Cutting a C₂₀H₁₂ hydrocarbon with two pentagons and three hexagons into fragments: lower bounds in the extended Hubbard model

The molecule is C₂₀H₁₂, with the SMILES C1=CC2=CC=C3C(=CC=C4C5=CC=CC5=CC=C43)C2=C1. Its 20 carbons, numbered in that order, have one π orbital each, and the 24 bonds are 1–2–…–18, 19–20, 1–20, 3–19, 6–18, 7–19, 10–18 and 11–15. The Hamiltonian is H = −t Σ hᵢⱼ + U Σ nᵢ↑nᵢ↓ + V Σ (nᵢ − 1)(nⱼ − 1), where hᵢⱼ = Σσ (c†ᵢσ cⱼσ + h.c.) hops along a bond. Here t = 1, U = 3 and V = 0.5 on the bonds, so energies are in units of t.

We bound E₀, the lowest energy of this finite lattice model with 20 π electrons, using interacting pieces of at most six atoms.

Bounds are rounded outwards (lower ones down, upper ones up, after a tiny safety margin that can shift even round values). Gaps and percentages come from the printed numbers.

From above, the best determinant found, which breaks spin symmetry with |n↑ − n↓| up to 0.58, gives −14.900 and a matrix-product state of bond dimension 300 gives E₀ ≤ −16.674, with a hopping energy of −25.0. For a lower bound, put xᵢ = nᵢ − 1 and qᵢ = xᵢ²/2. Since Σxᵢ = 0, the on-site terms equal 3Σqᵢ, and any multiple μΣxᵢ can be subtracted. If H is cut into pieces, E₀ is at least the sum of their lowest eigenvalues, each taken over all electron numbers N and spins S (Anderson's bound).

Start with the stars (an atom and its neighbours). Each term is shared equally among those of the 20 pieces that contain it. Here μ = 0. Like pieces share a row.

piece | how many | N, S | energy ≥
−(1/2)(h₁₂ + h₂₃) + q₁ + q₂ + (3/4)q₃ + (1/4)(x₁x₂ + x₂x₃) | 10 | 3, 1/2 | −1.0318
−(1/2)(h₁₂ + h₁,₂₀) + q₁ + q₂ + q₂₀ + (1/4)(x₁x₂ + x₁x₂₀) | 2 | 3, 1/2 | −1.0001
−(1/2)(h₂₃ + h₃₄ + h₃,₁₉) + q₂ + q₄ + (3/4)(q₃ + q₁₉) + (1/4)(x₂x₃ + x₃x₄ + x₃x₁₉) | 2 | 4, 1 | −1.3468
−(1/2)(h₃,₁₉ + h₇,₁₉ + h₁₉,₂₀) + (3/4)(q₃ + q₇ + q₁₉) + q₂₀ + (1/4)(x₃x₁₉ + x₇x₁₉ + x₁₉x₂₀) | 6 | 4, 1 | −1.3724

So E₀ ≥ −10×1.0318 − 2×1.0001 − 2×1.3468 − 6×1.3724 = −23.2462. The pieces' ground states disagree: ⟨h₅₆⟩ is 1.05 in {5, 6, 7, 18} but 1.41 in {4, 5, 6} (the symmetry-averaged trial state has 1.11), and ⟨q₆⟩ is 0.109 in {6, 7, 8, 19} but 0.221 in {5, 6, 7, 18} (the trial state has 0.180). Moving a little of a term to the piece where it contributes the higher energy raises the sum.

The next table tunes the shares, then adds a free-electron piece that spans the whole graph (its minimum is −Σ|one-electron levels|), and then lets overlapping pieces trade terms Sᵢ·Sⱼ, xᵢxⱼ and longer hops that cancel in the sum. Each entry has its own tuned μ.

pieces | how many | atoms in each | equal | tuned | free piece | trades | gap/hopping energy | seconds
bonds | 24 | 2 | −39.89 | −39.84 | −25.26 | −25.26 | 34% | 2.6
stars | 20 | 3–4 | −23.25 | −20.65 | −20.43 | −20.25 | 14% | 4.0
connected triples | 36 | 3 | −26.18 | −24.05 | −21.82 | −21.59 | 20% | 11
pentagons and hexagons | 5 | 5–6 | −21.84 | −21.71 | −20.07 | −19.87 | 13% | 9.4
connected sets of four | 63 | 4 | −26.42 | −20.35 | −20.12 | −19.10 | 9.7% | 45
bonds with all their neighbours | 24 | 4–6 | −23.17 | −20.06 | −19.83 | −18.19 | 6.1% | 65

For the bonds with all their neighbours, the three steps remove 48%, 4% and 25% of the equal shares' gap. The connected sets of four end above the pentagons and hexagons, although the latter have up to six atoms.

Here is a whole certificate on the pentagons and hexagons, with the shares from the column “free piece” rounded. Here μ = −0.1. Copies are images under the twofold symmetry of H. A piece's slack is its mean in the symmetry-averaged trial state less its bound.

piece | copies | N, S | energy ≥ | slack
−0.9(h₁₂ + h₁,₂₀) − 0.7(h₂₃ + h₁₉,₂₀) − 0.6h₃,₁₉ + 3(q₁ + q₂ + q₂₀) + 1.5q₃ + 2.2q₁₉ + 0.1(x₁ + x₂ + x₂₀) − 0.1x₁₉ + 0.5(x₁x₂ + x₁x₂₀ + x₂x₃ + x₁₉x₂₀) − 0.1x₃x₁₉ | 2 | 5, 1/2 | −2.479 | 0.355
−0.6h₃₄ − 0.1h₃,₁₉ − 0.8h₄₅ − 0.5h₅₆ − 0.3h₆₇ − 0.2h₇,₁₉ + 1.5q₃ + 3(q₄ + q₅) + 2.1q₆ + 1.7q₇ + 0.8q₁₉ + 0.1(x₃ + x₄ + x₅ + x₆ + x₇ + x₁₉) + 0.5(x₃x₄ + x₄x₅ + x₅x₆ + x₇x₁₉) + 0.6x₃x₁₉ + 0.3x₆x₇ | 2 | 6, 0 | −1.645 | 0.527
−0.2(h₆₇ + h₁₀,₁₈) − 0.1h₆,₁₈ − 0.5(h₇₈ + h₉,₁₀) − 0.8h₈₉ + 0.9(q₆ + q₁₈) + 1.3(q₇ + q₁₀) + 3(q₈ + q₉) + 0.1(x₈ + x₉) + 0.2(x₆x₇ + x₁₀x₁₈) + 0.5(x₆x₁₈ + x₇x₈ + x₈x₉ + x₉x₁₀) | 1 | 6, 0 | −1.538 | 0.479
−0.1(h₁₂ + h₁,₂₀ + h₁₂,₁₃ + h₁₃,₁₄) − 0.3(h₂₃ + h₃,₁₉ + h₁₁,₁₂ + h₁₁,₁₅ + h₁₄,₁₅ + h₁₉,₂₀) − 0.4(h₃₄ + h₁₅,₁₆) − 0.2(h₄₅ + h₈₉ + h₁₆,₁₇) − 0.5(h₅₆ + h₆₇ + h₇₈ + h₉,₁₀ + h₁₀,₁₈ + h₁₇,₁₈) − 0.9h₆,₁₈ − 0.8(h₇,₁₉ + h₁₀,₁₁) + 0.1(x₁₁ + x₁₉) | 1 | free | −10.401 | 1.269

So E₀ ≥ −2×2.479 − 2×1.645 − 1.538 − 10.401 = −20.187. The slacks of all copies add up to 3.512, which is this certificate's gap up to rounding, and 36% of that lies in the free piece. The best entry in the table of all the cuts gives −18.19 ≤ E₀ ≤ −16.674.